The spin of three strongly repelling electrons on a seven-dot piece of the triangular lattice

The dots, with one orbital each, lie on a triangular grid:

   1   2
 3   4   5   6
       7

The 10 nearest-neighbour bonds are 1–2, 3–4–5–6, 1–3, 1–4, 2–4, 2–5, 4–7 and 5–7. The Hamiltonian is H = −t Σ hᵢⱼ + U Σ nᵢ↑nᵢ↓, where hᵢⱼ = Σσ (c†ᵢσ cⱼσ + h.c.) hops along a bond. Here t = −1, so energies are in units of |t|.

This finite Hubbard model holds three electrons, and E(S) is its lowest energy with total spin S. Which spin does the ground state have at large U, and from which U on can that be proved?

Each U that suffices for the proof is rounded up, as are bounds marked ≤, and any U up to which a trial state wins is rounded down. Ratios and percentages come from the printed numbers.

The one-electron levels are −1.90858, −1.65978, −1.14502, 0, 0.20477, 1.23312 and 3.27550. The fully polarized state fills the lowest three, for an energy of −4.7134 at any U. Let T be the hopping, P project on states with no doubly occupied dot, and Q = 1 − P. At U = ∞ only PTP is left.

S | multiplets in P | in Q | lowest of T | lowest of PTP
1/2 | 70 | 42 | −5.4769 | −4.5526
3/2 | 35 | 0 | −4.7134 | −4.7134

The quartet wins at U = ∞, and since that state feels no repulsion, its energy E* ≈ −4.7134 is an upper bound at every U. For another spin, let γ be the height of PTP above E*, and κ the depth of T below E*, so that Q(H − E*)Q ≥ U − κ. With B = QTP, the Schur complement shows that this spin lies above E* once U > κ + ‖B(PTP − E*)⁻¹B†‖, and more crudely once U > κ + ‖B‖²/γ. For S = 1/2 the crude value is about 0.7635 + 15.34/0.1608. Keeping all of QHQ gives the exact U at which the spin passes E*. Each value is rounded up and verified (0.02 s in all), and covers every larger U.

S | κ | γ | ‖B‖² | U that suffices: crude | with the resolvent | with all of QHQ
1/2 | 0.7635 | 0.1608 | 15.34 | 96.2 | 13.8 | 9.88

So the ground state is a quartet for every U ≥ 9.88. The crude test asks for 9.7 times that, and the resolvent for 1.40 times. Trial states show where full polarization fails. Moving the top electron to the lowest orbital with its spin reversed gains 0.7636, and costs U times the double occupancy Σ⟨nᵢ↑⟩⟨nᵢ↓⟩ = 0.145×0.118 + 0.304×0.288 + 0.189×0.061 + 0.593×0.016 + 0.452×0.306 + 0.137×0.084 + 0.179×0.127 ≈ 0.298. A Gutzwiller factor g on the doubly occupied amplitudes trades one for the other.

g | ⟨T⟩ − E* ≤ | double occupancy ≤ | beats E* for U <
1 | −0.7635 | 0.29840 | 2.55
0.7 | −0.6525 | 0.17246 | 3.78
0.5 | −0.4266 | 0.09611 | 4.43
0.3 | −0.0600 | 0.03687 | 1.62
0.2 | 0.1746 | 0.01673 | never

The best state with one reversed spin beats E* up to U = 9.87. The threshold for full polarization therefore lies between 9.87 and 9.88. The table's best Gutzwiller state gets to 45% of the latter. Uncertified values of E(S) − E*, for the spins that depend on U, are:

U | S = 1/2
0.5 | −0.628
1 | −0.519
2 | −0.358
5 | −0.126
10 | 0.002
20 | 0.077

Other electron numbers N < 7 go the same way. Near ties at U = ∞ are left undecided.

N | E* | other S | κ | γ | ‖B‖² | U with the resolvent | with all of QHQ
2 | −3.5684 (S = 1) | 0 | 0.2488 | 0.2447 | 14.25 | 5.93 | 2.11
4 | −4.7659 (S = 1) | 0 | 2.3708 | 0.3061 | 20.66 | 19 | 14.4
4 | the same | 2 | −0.0525 | 0.0525 | 0.00 | 0 | 0
5 | −4.5086 (S = 5/2) | 1/2 | 3.7731 | 0.0975 | 21.07 | 62.5 | 56.9
5 | the same | 3/2 | 2.1134 | 0.0306 | 15.78 | 96.5 | 92.5
6 | −3.275 (S = 2 or 3, within 0.01) | – | – | – | – | – | –